Ground-state conditions that use the Hamiltonian: 8 electrons in 6 orbitals of the molecule N=C(N)CS

The molecule C₂H₆N₂S (SMILES N=C(N)CS, with its heavy atoms numbered from the left). Bond lengths in Å: C4–S 1.82; S–H11 1.33. We keep 8 electrons in 6 localized RHF/6-31G orbitals, and freeze the other 40. Filled in the mean field: 1 = σ(S–H11), 2 = σ(C4–S), 3 = sp(S), 4 = p(S). Empty: 5 = σ*(C4–S), 6 = σ*(S–H11).

H = Σ h_pq E_pq + ½ Σ (pq|rs)(E_pq E_rs − δ_qr E_ps), where E_pq = a_p†a_q + b_p†b_q, and a and b annihilate up and down electrons. Our bounds are for this finite model, defined by these rounded integrals, with h_pq = h_qp, (pq|rs) = (qp|rs) = (rs|pq) and all others zero. Repulsion integrals under 12 were replaced by their mean field. All energies are in millihartree.
h11 = −3490, h22 = −3391, h33 = −3453, h44 = −3143, h55 = −2676, h66 = −2591, h12 = −167, h13 = −227, h15 = 54, h16 = −342, h23 = −201, h25 = 369, h26 = −33, h35 = 75, h36 = −88, h56 = −27
(11|11) = 611, (11|22) = 357, (11|33) = 372, (11|44) = 400, (11|55) = 351, (11|66) = 547, (22|22) = 583, (22|33) = 363, (22|44) = 377, (22|55) = 514, (22|66) = 333, (33|33) = 575, (33|44) = 452, (33|55) = 378, (33|66) = 367, (44|44) = 465, (44|55) = 369, (44|66) = 369, (55|55) = 498, (55|66) = 328, (66|66) = 545
(12|12) = 17, (13|13) = 23, (14|14) = 31, (15|15) = 18, (16|16) = 138, (23|23) = 24, (24|24) = 22, (25|25) = 132, (26|26) = 12, (34|34) = 80, (35|35) = 45, (36|36) = 41, (45|45) = 19, (46|46) = 18, (56|56) = 13
(11|12) = 15, (11|13) = 32, (11|15) = −14, (11|16) = −42, (11|25) = −70, (11|26) = 25, (11|36) = 61, (22|12) = 28, (22|15) = −27, (22|16) = 56, (22|23) = 32, (22|25) = 45, (22|35) = −59, (22|56) = −16, (33|15) = 15, (33|16) = 89, (33|25) = −94, (33|26) = −16, (33|35) = 16, (33|36) = −25, (33|56) = 24, (44|13) = 21, (44|16) = 70, (44|23) = 17, (44|25) = −75, (44|36) = 12, (55|12) = 16, (55|15) = −17, (55|16) = 58, (55|23) = 16, (55|25) = 45, (55|35) = −38, (66|13) = 13, (66|16) = −78, (66|25) = −61, (66|26) = 20, (66|36) = 45
(12|15) = −16, (12|56) = −12, (13|16) = 16, (13|35) = 15, (13|36) = 26, (14|34) = 26, (14|46) = 20, (15|35) = 12, (15|56) = 13, (16|25) = −25, (16|36) = −16, (23|25) = −13, (23|35) = −30, (23|36) = −15, (24|34) = 19, (24|45) = −18, (25|35) = −12, (34|45) = −15, (34|46) = 16, (35|36) = 19

We want to raise a lower bound on the energy E of the lowest singlet by using that it is an eigenstate, and not just any state. The variational 2-RDM (two-electron reduced density matrix) lower bound, or bootstrap, is a semidefinite program. Its unknowns are the one- and two-body moments (expectation values), and it minimizes ⟨H⟩ under conditions that the true state meets. The moments that it finds, the minimizer, need not be those of any state. They can be taken real, and averaged over spin rotations and the changes of orbitals' signs that leave H unchanged. They obey the sum rules ⟨N⟩ = 8, ⟨E_pq N⟩ = 8⟨E_pq⟩ and ⟨S²⟩ = 0, with ⟨b_p†a_q S₊⟩ = 0 since S₊ = Σ a_p†b_p annihilates a singlet. The usual conditions are ⟨O†O⟩ ≥ 0 for every O that removes two electrons (the P condition), adds two (Q) or moves one (G), and each splits into a singlet and a triplet block by the spin of O. We first tried the removal, attachment and spin-flip conditions below on top of P, Q and G, with thresholds just under the exact ones, but together they closed under 1% of the gap. So, to give them more to do, we start with Q alone. At each step we try further conditions, going on to larger ones, up to a limit, if none gains much. We shortlist them by their results, and from that list keep the cheapest that gains at least half as much as the best.

For orbital 1, say, α1 = a1†a1, β1 = b1†b1, α1′ = 1 − α1, n1 = E11, m1 = 2 − n1, S1 is its spin, and z1, s1 and d1 project on zero, single and double occupation. A configuration lists the number of electrons in each orbital. The upper bound comes from a trial state, here the lowest singlet eigenvector, at −15863.595. Its main configurations, with their weights rounded down, are 222200 97.4%, 202220 1.0%, 022202 0.91%, 121202 0.11%, 211220 0.11%, 220220 0.08%. Numbers are computed in floating point unless they are called proved. Proved bounds are rounded outwards. Unproved energies and gains can be off by 1 in their last digit, as we round them so that they add up. Working uses the printed numbers, an expectation value given without working uses the unrounded moments, and a 0 may be a small number rounded.

Erdahl's T1 condition is ⟨O†O + OO†⟩ ≥ 0 for any sum O of products of three annihilators. The three-body terms cancel.
If O takes the state into sectors whose energies are all at least E + Δ, then ⟨O†[H, O]⟩ ≥ Δ⟨O†O⟩. With O a combination of single annihilators (removal) or creators (attachment), this is a matrix condition on the two-body moments, as in the extended Koopmans theorem. For spin flips, O is a combination of the a_p†b_q, and we add the same inequality for O†, which cancels the three-body terms.

We need proved thresholds Δ. The trial state proves E ≤ −15863.595, and P, Q, G and all of T1 prove these bounds on the neighbouring sectors, all rounded outwards.
Removing an electron gives a doublet, at least −15527.221. So removal energies are at least −15527.221 − (−15863.595) ≥ 336.
Adding an electron gives a doublet, at least −15534.414. So attachment energies are at least −15534.414 − (−15863.595) ≥ 329.
Flipping a spin gives a triplet, at least −15621.317. So spin-flip energies are at least −15621.317 − (−15863.595) ≥ 242.

Step 1. Q alone gives −16296.237, which leaves a gap of 432.642. We show a few of the moments, rounded, in units of 10⁻³. We mostly pick ones that differ a lot from the trial state's, or that a test below depends on.
moment | meaning | trial state | minimizer
d5 | σ*(C4–S) doubly occupied | 13 | −949
d6 | σ*(S–H11) doubly occupied | 11 | −920
n5n6 | electrons in σ*(C4–S) times electrons in σ*(S–H11) | 2 | 1874
S5·S6 | spin correlation of σ*(C4–S) and σ*(S–H11) | 0 | −1403
E52 | an electron from σ(C4–S) to σ*(C4–S) | 2 | −271
E61 | an electron from σ(S–H11) to σ*(S–H11) | −9 | 351
E52n5 | an electron from σ(C4–S) to σ*(C4–S), times electrons in σ*(C4–S) | −1 | −271
Against the trial state, the minimizer changes the terms of H that move no electrons by −300.76. Among the others, it saves most on moving an electron from σ(S–H11) to σ*(S–H11) (−104.71), then an electron from σ(C4–S) to σ*(C4–S) (−57.16).

The largest Δ at which each condition holds in the trial state is 356 for removal, 339 for attachment and 307 for spin flips, and in the minimizer 277, 532 and −18. That leaves out the eigenvectors of the right-hand side's matrix with eigenvalues under 0.0001.

At each step we search separately for broken removal, attachment and spin-flip inequalities, and reserve up to two numbered tests for them in this step, and up to one in each later step, even if other kinds of test promise more. To find the other numbered tests, we scan thousands of simple inequalities at the minimizer, and pick a few that it breaks, favouring short ones with a large estimated gain.

(1) This tests the energy of removing an electron from p(S), with O = b4. We write out the commutator's largest terms, with the moments as plain numbers, and add the others last.
⟨O†[H, O]⟩ = ⟨353 − 120 E61 + 132 E52 − 360 n6 + 384.5 m1 − 359.5 n5 + 366 m2 + …⟩ = 353 − 120(0.351) + 132(−0.2708) − 360(0.0801) + 384.5(0.0683) − 359.5(0.0513) + 366(0.0427) + 6.97 ≈ 276.72
⟨O†O⟩ = ⟨1 − ½ m4⟩ = 0.9999
With Δ = 336, ⟨O†[H, O]⟩ − Δ⟨O†O⟩ = 276.72 − 336(0.9999) ≈ −59.25, which is impossible. The trial state gives 19.7. Mixing in 59.25/78.95 ≈ 75% of the trial state would repair it, so alone it can close at most that much of the gap.

(2) This tests the energy of flipping a spin in σ*(C4–S), with O = a5†b5.
⟨[O†, [H, O]]⟩ = ⟨(104/3) S5·S6 + 61 E52n6 − 45 E52n5 − (104/3) E51E65 − (52/3) E61n5 + 38 E53n5 + 25 E61E25 + …⟩ = (104/3)(−1.4035) + 61(0.2838) − 45(−0.2711) − (104/3)(−0.3512) − (52/3)(−0.3594) + 38(0.1309) + 25(−0.1561) + 1.81 ≈ 2.14
⟨O†O + OO†⟩ = ⟨n5 − 2 d5⟩ = 1.9487
With Δ = 242, ⟨[O†, [H, O]]⟩ − Δ⟨O†O + OO†⟩ = 2.14 − 242(1.9487) ≈ −469.45, which is impossible. The trial state gives 1.4.

(3) This tests the amplitude for moving an electron from σ(C4–S) to σ*(C4–S) with the P operators u = a5b5, v = a2b5 and w = b2a5.
⟨u†u⟩ = ⟨α5β5⟩ = −949, which is already impossible
⟨v†v⟩ = ⟨α2β5⟩ = ⟨β5 − α2′β5⟩ = 26 − 20 = 6
⟨w†w⟩ = ⟨β2α5⟩ = ⟨α5 − β2′α5⟩ = 26 − 20 = 6
⟨u†v⟩ = ⟨a5†a2β5⟩ = −136
⟨u†w⟩ = ⟨−b5†b2α5⟩ = 136
⟨v†w⟩ = ⟨−a2†b5†b2a5⟩ = −1
For O = 4u + v − w, ⟨O†O⟩ = 16(−949) + 6 + 6 + 8(−136) − 8(136) − 2(−1) = −17346, which is impossible. The trial state gives 210.

T2 is like T1, but for products of a creator followed by two annihilators. Three sets in braces give the orbitals for each of O's three factors. We can ask that a few orbitals have a positive reduced density matrix, with only the electron numbers and spins that the other orbitals can complete. Its higher moments are new unknowns, shared with any other condition on those orbitals.
A condition's cost is its number of Lagrange multipliers: one for an equation or inequality, and r(r + 1)/2 for each spin block with r rows, which makes 2034 for P, Q and G. Its least eigenvalue is that of its matrix at the current minimizer, in the moments' units, with a row for each distinct product of operators. Its gain is the rise in the bound when we add it and solve again. A density matrix has a row for each allowed state. Higher moments are chosen to make the least eigenvalue as large as possible, even where kept conditions share them.
To search for good orbitals for a type of condition, we estimate the gains of many choices, solve with up to three of the most promising, and list the best. Other candidates may just take the orbitals of a numbered test. In all we solve with 17 conditions, and list 12. From a long list like this one we also drop some at random, but never the best of all.
condition | cost | least eigenvalue | gain
(1) alone | 1 | – | 47.999
(2) alone | 1 | – | 292.958
(3) alone | 1 | – | 315.203
density matrix of {2,5} | 15 | −247 | 324.731
removal energies ≥ 336 | 21 | – | 47.999
attachment energies ≥ 329 | 21 | – | 0.000
T2 on {5}†{6}{1,2,3,4,6} | 55 | −1944 | 363.327
triplet P | 120 | 0 | 0.000
singlet P | 231 | −996 | 404.067
singlet G | 666 | −1995 | 426.267
spin-flip energies ≥ 242 | 666 | – | 359.891
triplet G | 666 | −998 | 410.801
We keep (3) alone, and the gap falls to 117.439.

Step 2.
moment | meaning | trial state | minimizer
n5 | electrons in σ*(C4–S) | 28 | 235
n5n6 | electrons in σ*(C4–S) times electrons in σ*(S–H11) | 2 | 262
S5·S6 | spin correlation of σ*(C4–S) and σ*(S–H11) | 0 | −151
E61 | an electron from σ(S–H11) to σ*(S–H11) | −9 | 108
E65² | a pair from σ*(C4–S) to σ*(S–H11) | 4 | −1596

(4) This tests the energy of removing an electron from σ(S–H11), sp(S) and σ*(C4–S), with O = −b1 + b3 + 3 b5.
⟨O†[H, O]⟩ = ⟨965 − 2181 n5 − 1446.75 n5n6 + 1736.25 m1n5 + 1752.75 m3n5 − 773.5 E51 − 184.5 E65n6 + …⟩ = 965 − 2181(0.2347) − 1446.75(0.2621) + 1736.25(0.1867) + 1752.75(0.1758) − 773.5(−0.3594) − 184.5(1.1327) + 652.65 ≈ 1427.88
⟨O†O⟩ = ⟨2 − ½ m1 − ½ m3 + (9/2) n5 − E31 − 3 E51 + 3 E53⟩ = 4.8601
With Δ = 336, ⟨O†[H, O]⟩ − Δ⟨O†O⟩ = 1427.88 − 336(4.8601) ≈ −205.11, which is impossible. The trial state gives 424.27. So alone it can close at most 205.11/629.38 ≈ 33% of the gap.

(5) An orbital that is empty or doubly occupied acts as a spin ½ (Anderson's pseudospin), which adding a pair flips. W = ¼[(n5 − 1)(n6 − 1) − (E56² + E65²)] is a product of the pseudospins of σ*(C4–S) and σ*(S–H11). It is ¼ or −¾ if neither is singly occupied, and otherwise 0. So W ≤ ¼(1 − s5).
⟨¼(1 − s5) − W⟩ = ⟨¼ n6 + ½ d5 − ¼ n5n6 + ½ E65²⟩ = ¼(40) + ½(−33) − ¼(262) + ½(−1596) = −870, which is impossible. The trial state gives 14.1.

Braces limit O to some orbitals. The stability condition is ⟨[O†, [H, O]]⟩ ≥ 0 for every combination O of the E_pq, which keeps N and S and so can't lower the energy.
We solve with 16 conditions, and list 12.
condition | cost | least eigenvalue | gain
(5) alone | 1 | – | 16.654
(4) alone | 1 | – | 0.563
attachment energies ≥ 329 | 21 | – | 1.128
removal energies ≥ 336 | 21 | – | 0.726
T1 on {3,5,6} | 37 | −891 | 34.341
triplet P | 120 | 0.01 | 0.000
T2 on {5,6}†{5,6}{1,5,6} | 157 | −1678 | 63.288
singlet P | 231 | −933 | 88.864
triplet G | 666 | −944 | 95.598
stability condition | 666 | – | 0.649
singlet G | 666 | −1718 | 111.064
spin-flip energies ≥ 242 | 666 | – | 44.688
The last addition has cut the gain of removal energies ≥ 336 from 47.999 to 0.726. We keep T2 on {5,6}†{5,6}{1,5,6}, and the gap falls to 54.151.

Step 3.
moment | meaning | trial state | minimizer
m3 | holes in sp(S) | 6 | 51
n5 | electrons in σ*(C4–S) | 28 | 116
z1 | σ(S–H11) empty | 9 | 38
m1n5 | holes in σ(S–H11) times electrons in σ*(C4–S) | 2 | 117
E61² | a pair from σ(S–H11) to σ*(S–H11) | −192 | −381
With K = n5 + n6 electrons excited, ⟨K(K − 1)⟩/⟨K⟩ would be 1 for double excitations alone. It is 1.02 in the trial state and 1.91 in the minimizer, whose excitations come in larger bunches.

(6) This tests the energy of flipping a spin in σ(S–H11), σ(C4–S), sp(S) and p(S), with O = 3 a1†b4 + 2 a2†b4 + 6 a3†b4.
⟨[O†, [H, O]]⟩ = ⟨−7539 m3 + 10786.5 E31 − 3508.5 m1 − 1251 E61E63 + 8345 E32 − 477 E61² + 3762 E31m1 + …⟩ = −7539(0.0514) + 10786.5(0.0272) − 3508.5(0.0603) − 1251(0.1537) + 8345(0.0219) − 477(−0.381) + 3762(0.03) + 72.25 ≈ 51.65
⟨O†O + OO†⟩ = ⟨(9/2) m1 + 2 m2 + 18 m3 + (49/2) m4 − (9/2) m1m4 − 2 m2m4 − 18 m3m4 + 6 S1·S4 + (8/3) S2·S4 + 24 S3·S4 − 6 E21 + 8 E21m4 − 4 E24E41 − 18 E31 + 24 E31m4 − 12 E34E41 − 12 E32 + 16 E32m4 − 8 E34E42⟩ = 0.5721
With Δ = 242, ⟨[O†, [H, O]]⟩ − Δ⟨O†O + OO†⟩ = 51.65 − 242(0.5721) ≈ −86.8, which is impossible. The trial state gives 81.98. So alone it can close at most 86.8/168.78 ≈ 51% of the gap.

(7) X = α1′ + α3′ − β1′ takes integer values, so X(X − 1) ≥ 0.
⟨½X(X − 1)⟩ = ⟨β1′ − α1′β1′ + α1′α3′ − β1′α3′⟩ = 30 − 38 + 4 − 8 = −12, which is impossible. The trial state gives 0.5.

We solve with 15 conditions, and list 11.
condition | cost | least eigenvalue | gain
(7) alone | 1 | – | 6.435
(6) alone | 1 | – | 0.479
attachment energies ≥ 329 | 21 | – | 1.652
removal energies ≥ 336 | 21 | – | 0.000
T1 on {2,3,5} | 37 | −111 | 17.754
T2 on {2,5}†{6}{2,5} | 46 | −135 | 20.026
triplet P | 120 | 0.12 | 0.000
singlet P | 231 | −159 | 31.175
spin-flip energies ≥ 242 | 666 | – | 6.344
singlet G | 666 | −179 | 49.073
triplet G | 666 | −133 | 32.616
We keep singlet P, and the gap falls to 22.976.

Step 4.
moment | meaning | trial state | minimizer
z2 | σ(C4–S) empty | 11 | 18
m2n6 | holes in σ(C4–S) times electrons in σ*(S–H11) | 2 | 76
n5n6 | electrons in σ*(C4–S) times electrons in σ*(S–H11) | 2 | 80
E61² | a pair from σ(S–H11) to σ*(S–H11) | −192 | −264
E61E52 | electrons from σ(S–H11) to σ*(S–H11) and from σ(C4–S) to σ*(C4–S) | 53 | 531
Against the trial state, the minimizer changes the terms of H that move no electrons by +24.63. Among the others, it saves most on moving two electrons from σ(S–H11) and σ(C4–S) to σ*(C4–S) and σ*(S–H11) (−23.92), then a pair from σ(S–H11) to σ*(S–H11) (−9.97), then a pair from σ(C4–S) to σ*(C4–S) (−8.20).
⟨K(K − 1)⟩/⟨K⟩ is 2.84, against 1.02 in the trial state.

(8) This tests the amplitude for moving two electrons from σ(S–H11) and σ(C4–S) to σ*(C4–S) and σ*(S–H11) with the T2 operators u = b2†a2b5, v = a6†a1a2 and w = b6†b1a2, writing (u,v) for ⟨u†v + vu†⟩.
(u,u) = ⟨α2β2′β5 + α2′β2β5′⟩ = ⟨α2′ − α2′β2′ − α2′β5 + β2′β5⟩ = 19 − 18 − 19 + 19 = 1
(v,v) = ⟨α1α2α6′ + α1′α2′α6⟩ = ⟨1 − α1′ − α2′ − α6 + α1′α2′ + α1′α6 + α2′α6⟩ = 1000 − 19 − 19 − 21 + 18 + 19 + 19 = 997
(w,w) = ⟨β1α2β6′ + β1′α2′β6⟩ = ⟨1 − β1′ − α2′ − β6 + β1′α2′ + β1′β6 + α2′β6⟩ = 1000 − 19 − 19 − 21 + 18 + 19 + 19 = 997
(u,v) = ⟨−a6†b5†b2a1⟩ = −133
(u,w) = ⟨b5†b6†b2b1⟩ = −133
(v,w) = ⟨a1†b6†b1a6⟩ = 0
For O = 11u + v + w, (O,O) = 121(1) + 997 + 997 + 22(−133) + 22(−133) + 2(0) = −3737, which is impossible. The trial state gives 1541. So alone it can close at most 3737/5278 ≈ 71% of the gap.

We solve with 13 conditions, and list 9.
condition | cost | least eigenvalue | gain
(8) alone | 1 | – | 11.071
attachment energies ≥ 329 | 21 | – | 0.000
removal energies ≥ 336 | 21 | – | 0.000
T1 on {2,5,6} | 37 | −17 | 4.111
T2 on {1,5}†{1}{2,6} | 46 | −50 | 12.587
triplet P | 120 | 0.28 | 0.000
spin-flip energies ≥ 242 | 666 | – | 0.000
singlet G | 666 | −136 | 21.262
triplet G | 666 | −4.9 | 1.727
We keep (8) alone, and the gap falls to 11.905.

Step 5. The unit is now 10⁻⁴.
moment | meaning | trial state | minimizer
z1 | σ(S–H11) empty | 94 | 121
m2n6 | holes in σ(C4–S) times electrons in σ*(S–H11) | 16 | 260
n5n6 | electrons in σ*(C4–S) times electrons in σ*(S–H11) | 19 | 262
S1·S2 | spin correlation of σ(S–H11) and σ(C4–S) | −2 | 36
E51E62 | electrons from σ(S–H11) to σ*(C4–S) and from σ(C4–S) to σ*(S–H11) | −200 | −2023
⟨K(K − 1)⟩/⟨K⟩ is 1.82, against 1.02 in the trial state.

(9) W = S1·S6 − S1·S2 vanishes unless σ(S–H11) has an unpaired electron. If only orbital 6 has one too, W ≥ −¾, and if only 2 has, W ≥ −¼. If both have, W is 0 in the quartet and ±½√3 in the doublets. So, rounding down, W ≥ −⅞ s1.
⟨⅞ s1 + S1·S6 − S1·S2⟩ = ⅞(−36) + (−1) − 36 = −68.5, which is impossible. The trial state gives 16.3. So alone it can close at most 68.5/84.8 ≈ 81% of the gap.

We solve with 14 conditions, and list 10.
condition | cost | least eigenvalue | gain
(9) alone | 1 | – | 0.300
attachment energies ≥ 329 | 21 | – | 0.001
removal energies ≥ 336 | 21 | – | 0.000
T1 on {1,2,6} | 37 | −26 | 0.161
density matrix of {1,2,6} | 91 | −9.9 | 1.846
triplet P | 120 | 1.4 | 0.000
T2 on {2,6}†{1,5}{2,6} | 172 | −104 | 5.041
triplet G | 666 | −129 | 2.275
spin-flip energies ≥ 242 | 666 | – | 0.004
singlet G | 666 | −488 | 10.191
The last addition has raised the gain of triplet G from 1.727 to 2.275. We keep singlet G, and the gap falls to 1.714.

How much does the threshold matter? The least spin-flip energy, from the sectors' lowest eigenvalues, is 303.3. We impose the spin-flip condition with several thresholds, valid or not.
Δ | bound at the start | with our other additions
192 | −15946.156 | −15865.309
242 | −15936.346 | −15865.309
312 | −15921.938 | −15865.272
327 | −15918.503 | −15861.449
407 | over 100 above the trial state | over 100 above the trial state
From Δ = 327 on, a result lies above the trial state's −15863.595. So a threshold that is only guessed can give a false bound.

T2′ extends T2 by letting each of its two squares add its own single annihilators, on any of the same orbitals, to O.
Our five additions cost 1056. Leaving out each addition in turn would lose 0.000, 1.690, 3.364, 0.000 and 10.191. So (3), for one, could now be dropped. For comparison, P, Q and G leave 0.856 alone, or 0.005 with all of T2′.

For the conditions that we kept, the Lagrange multipliers write H as a constant plus terms with nonnegative expectation values (a sum-of-squares certificate, too long to print). Rounding them and the trial state, checking in exact arithmetic and rounding the result outwards proves −15865.310 ≤ E ≤ −15863.595.
Evaluating the certificate in the trial state shows where the remaining gap is, rounded so as to add up: 0.696 in Q, 0.205 in T2 on {5,6}†{5,6}{1,5,6}, 0.165 in singlet P and 0.648 in singlet G. The other conditions have under 0.001 each.